Bottom of the lowest band, from local energies, in a hexagonal lattice with plane group p6

A particle in the infinite continuum has H = −∇² + V, where

V = −1.5 C₁ − C₂
C₁ = cos 2x + cos 2y + cos(2x − 2y)
C₂ = cos(3x − y) + cos(2x − 3y) + cos(x + 2y)

The coordinates are the phases bᵢ·r of the cell's reciprocal basis, so ∇² = ∂x² + ∂x∂y + ∂y², with energies in units of ħ²b₁²/2m. Reciprocal vectors G = (h, j) have integer entries, and |G|² = h² + hj + j². Bound the least energy E₀, which is measured from V's mean.

Bounds are rounded outwards (lower ones down, upper ones up). Percentages come from the printed numbers.

Term by term, V ≥ v = −(1.5×3 + 1×3) = −7.5. To improve on E₀ ≥ −7.5, write H = (∇ + ∇S)†·(∇ + ∇S) + ε, with S real and periodic. Here ε = V + ∇²S − |∇S|² is the local energy of exp(−S). The first term is nonnegative and annihilates exp(−S), so min ε ≤ E₀ ≤ max ε (Barta).

Build S from C₁ and C₂. Each symmetrized wave C below has −∇²C = tC, so its coefficient in ∇Cᵢ·∇Cⱼ is that in CᵢCⱼ times (tᵢ + tⱼ − t)/2.

wave | t | size at most
C₁ | 4 | 3
C₂ | 7 | 3
C₃ = cos x + cos y + cos(x − y) | 1 | 3
C₄ = cos(2x − y) + cos(x − 2y) + cos(x + y) | 3 | 3
C₅ = cos 3x + cos 3y + cos(3x − 3y) | 9 | 3
C₆ = cos(4x − 2y) + cos(2x − 4y) + cos(2x + 2y) | 12 | 3
C₇ = cos(4x − 3y) + cos(3x + y) + cos(x − 4y) | 13 | 3
C₈ = cos 4x + cos 4y + cos(4x − 4y) | 16 | 3
C₉ = cos(5x − 3y) + cos(3x + 2y) + cos(2x − 5y) | 19 | 3
C₁₀ = cos(5x − y) + cos(4x − 5y) + cos(x + 4y) | 21 | 3
C₁₁ = cos(5x − 4y) + cos(4x + y) + cos(x − 5y) | 21 | 3
C₁₂ = cos(6x − 2y) + cos(4x − 6y) + cos(2x + 4y) | 28 | 3

C₁² = 3/2 + C₁ + C₆ + (1/2) C₈, so |∇C₁|² = 6 + 2 C₁ − 2 C₆ − 2 C₈
C₁C₂ = (1/2) C₃ + (1/2) C₄ + (1/2) C₅ + (1/2) C₇ + (1/2) C₉ + (1/2) C₁₀, so ∇C₁·∇C₂ = (5/2) C₃ + 2 C₄ + (1/2) C₅ − (1/2) C₇ − 2 C₉ − (5/2) C₁₀
C₂² = 3/2 + C₂ + C₁₁ + (1/2) C₁₂, so |∇C₂|² = 21/2 + (7/2) C₂ − (7/2) C₁₁ − (7/2) C₁₂

For S = s₁C₁ + s₂C₂, ε has mean −6 s₁² − 10.5 s₂², and its terms include C₁ times −1.5 − 4 s₁ − 2 s₁² and C₂ times −1 − 7 s₂ − 3.5 s₂².

The coefficients −0.375 and −1/7 would make ∇²S cancel V. Tuned for a term-by-term estimate, S = −0.057 C₁ − 0.15 C₂ gives
ε = −0.255744 − 1.278498 C₁ − 0.02875 C₂ − 0.04275 C₃ − 0.0342 C₄ − 0.00855 C₅ + 0.006498 C₆ + 0.00855 C₇ + 0.006498 C₈ + 0.0342 C₉ + 0.04275 C₁₀ + 0.07875 C₁₁ + 0.07875 C₁₂.
The waves add up to at most 4.947 in size, so E₀ ≥ −5.21.

Tuned for the true minimum, S = −0.34 C₁ − 0.055 C₂ gives
ε = −0.7253625 − 0.3712 C₁ − 0.6255875 C₂ − 0.0935 C₃ − 0.0748 C₄ − 0.0187 C₅ + 0.2312 C₆ + 0.0187 C₇ + 0.2312 C₈ + 0.0748 C₉ + 0.0935 C₁₀ + 0.0105875 C₁₁ + 0.0105875 C₁₂.
Subdivision proves −2.75 ≤ ε ≤ 1.2 everywhere.

Since min ε is concave in S, it can be maximized numerically, and then proved by subdivision. The listed waves join S in order of their terms' sizes in the last ε above. The shortfall is measured from the upper end of −2.05720 ≤ E₀ ≤ −2.05719, which Ritz's method and a Schur complement give in 453 fully symmetric functions (the ground state is positive, so it has that symmetry).

waves in S | rounded coefficients of C₁, C₂ | E₀ ≥ | relative shortfall | time
C₁ and C₂ | −0.34, −0.055 | −2.738 | 33% | 22 ms
+ C₆, C₈ | −0.40, −0.11 | −2.335 | 14% | 73 ms
+ C₃, C₄, C₁₀ | −0.28, −0.059 | −2.213 | 7.6% | 68 ms
+ C₅, C₇, C₉, C₁₁, C₁₂ | −0.25, −0.068 | −2.076 | 0.91% | 0.6 s
+ 12 more from the previous row's ε | −0.24, −0.069 | −2.0584 | 0.059% | 3.5 s

Add one wave to C₁ and C₂ and optimize again, for six of the ten others. C₃ with a rounded coefficient of −0.51 gives E₀ ≥ −2.550 (removing 28% of the shortfall), C₄ with −0.16 gives −2.675 (9.3%), C₆ with 0.052 gives −2.479 (38%), C₈ with 0.027 gives −2.431 (45%), C₉ with 0.017 gives −2.486 (37%) and C₁₀ with 0.014 gives −2.485 (37%).

Second-order perturbation theory gives −1.5²×(3/2)/4 − 1²×(3/2)/7 ≈ −1.058, which is provably too high, by about 49% of |E₀|.